The occupation of π₇ in all-trans-dodecahexaene from density matrices under an energy cap

All-trans-dodecahexaene, C₁₂H₁₄, has the SMILES C=C/C=C/C=C/C=C/C=C/C=C, whose order numbers its heavy atoms. It is held planar, with these (y, z) in Å and their images under (y, z) → (−y, −z): C1 (−0.25, 6.78), C2 (0.38, 5.59), C3 (−0.29, 4.31), C4 (0.35, 3.11), C5 (−0.31, 1.84), C6 (0.33, 0.64), H on C1 (−1.34, 6.85), H on C1 (0.29, 7.72). The other hydrogens lie on the outer bisectors, with C–H = 1.09 Å. Ĥ is the Coulomb Hamiltonian of 8 of its 12 valence π electrons (78 electrons in all are frozen) in 8 orbitals: π₃² π₄² π₅² π₆² of Hartree–Fock (RHF) in 6-31G, and the lowest 4 of the 6 virtual π combinations closest to the STO-3G space. Its rounded integrals define a finite-basis problem, not the continuum one. Energies are in mEh, with totals counted from E(RHF) = −462.303 Eh. The Fock levels are π₃ −424 (15% each on C11 and C2), π₄ −375 (14% each on C1 and C12), π₅ −311 (15% each on C1 and C12), π₆ −245 (13% each on C5 and C8), π₇ 116 (13% each on C5 and C8), π₈ 197 (14% each on C4 and C9), π₉ 280 and π₁₀ 349 (15% each on C11 and C2). Percentages are uncertified weights of orbitals on atoms and, below, of vectors in excitations i → a of the RHF determinant (only the largest are listed).

ψ is the lowest of 900 ¹Ag states (in C₂h), and A is the occupation of π₇, the number of electrons in that orbital. Operators are projected on these states. Enclose ⟨A⟩ in ψ by semidefinite programs over the 580 elements of the one- and two-electron density matrices, given the electron number N, the spin S and an upper bound U on the energy. Bounds are rounded outwards. Widths are taken from the printed bounds; other table entries, intermediate steps and diagnostics use unrounded values.

The one-electron matrix of A has the rounded eigenvalues 0 (×7), 1. Filling the unrounded ones from either end with 4 pairs gives A₋ = 0 ≤ A ≤ A₊ = 2. Every state has ⟨O†O⟩ ≥ 0 for O ~ aa (D), a†a† (Q) and a†a (G), and ⟨O†O + OO†⟩ ≥ 0 for aaa (T1) and a†aa (T2). For O ~ a†a that keep its spin and spatial symmetry, the eigenstate ψ also obeys 12 Brillouin equations ⟨[Ĥ, O]⟩ = 0 (B) and, being the lowest, stability, ⟨[O†, [Ĥ, O]]⟩ ≥ 0 (St). So ⟨A⟩ lies between the extremes of A over all density matrices that pass these tests and have ⟨Ĥ⟩ ≤ U; no gap is needed. With U = −69.28, from full CI, verified dual solutions give these intervals, whose widths are in units of 0.103, the distance from RHF's 0 to the uncertified true 0.103:
conditions | largest block | seconds | energy ≥ | ⟨A⟩ | width
D and occupations ≤ 2 | 20 | 0.33 | −1945 | [A₋, A₊] | 19
DQ | 20 | 0.62 | −787 | [0.00, 1.95] | 19
DQG | 32 | 1.4 | −78.1 | [0.02, 0.27] | 2.4
DQG + B | 32 | 1.5 | −78.1 | [0.02, 0.27] | 2.4
DQG + T1 + T2 | 256 | 65 | −69.53 | [0.085, 0.124] | 0.38
DQG + T1 + T2 + B | 256 | 62 | −69.53 | [0.085, 0.124] | 0.38

B removes under 3% of the DQG width. It cannot raise the energy bound, since the relaxed set is closed under orbital rotations. T1 and T2 take the distance from that bound to U from 8.82 to 0.25, for which a square-root law predicts a width of 0.25×√(0.25/8.82) ≈ 0.042; it is 0.039. Keeping occupations between 0 and 2, DQG + B gives [0.01, 0.33] without D, [0.02, 0.29] without Q and [0.00, 1.94] without G.

On states of this N and S, with the squares O†O sorted by O's spin, the DQG certificates read, with rounded multipliers, A − 0.02 ⪰ 0.00269(U − Ĥ) + squares, whose mean in ψ includes 37% from singlet G, 31% from triplet G and 14% from triplet D; and 0.27 − A ⪰ 0.0112(U − Ĥ) + squares, whose mean in ψ includes 45% from singlet G, 24% from triplet G and 18% from singlet D. DQG's extreme one-electron density matrices (uncertified) differ most in:
element | of A | at the minimum | in ψ | at the maximum
π₇ | 1 | 0.028 | 0.103 | 0.266
π₆ | 0 | 1.958 | 1.901 | 1.750
π₅–π₇ | 0 | 0.006 | 0.033 | 0.091
π₆–π₈ | 0 | 0.008 | 0.029 | 0.071
The minimum has |⟨[Ĥ, O]⟩| = 4.6 for the rotation of π₅ into π₇, and a violated doublet T2 condition, led by a†(π₇) a(π₁₀) a(π₆). The maximum has |⟨[Ĥ, O]⟩| = 16 for the rotation of π₅ into π₇, and a violated doublet T2 condition, led by a†(π₉) a(π₇) a(π₈).

Looser caps give these intervals, beside the extremes over genuine states under the same cap:
cap U | all ¹Ag states (uncertified) | DQG | DQG + B | DQG + B + St
none | – | [A₋, A₊] | [A₋, A₊] | [A₋, A₊]
0 (RHF) | [0.00, 0.72] | [A₋, 0.81] | [A₋, 0.80] | [A₋, 0.80]
−64.2 (CISD) | [0.04, 0.21] | [0.01, 0.32] | [0.01, 0.32] | [0.01, 0.32]
−69.28 (full CI) | [0.0988, 0.1063] | [0.02, 0.27] | [0.02, 0.27] | [0.02, 0.27]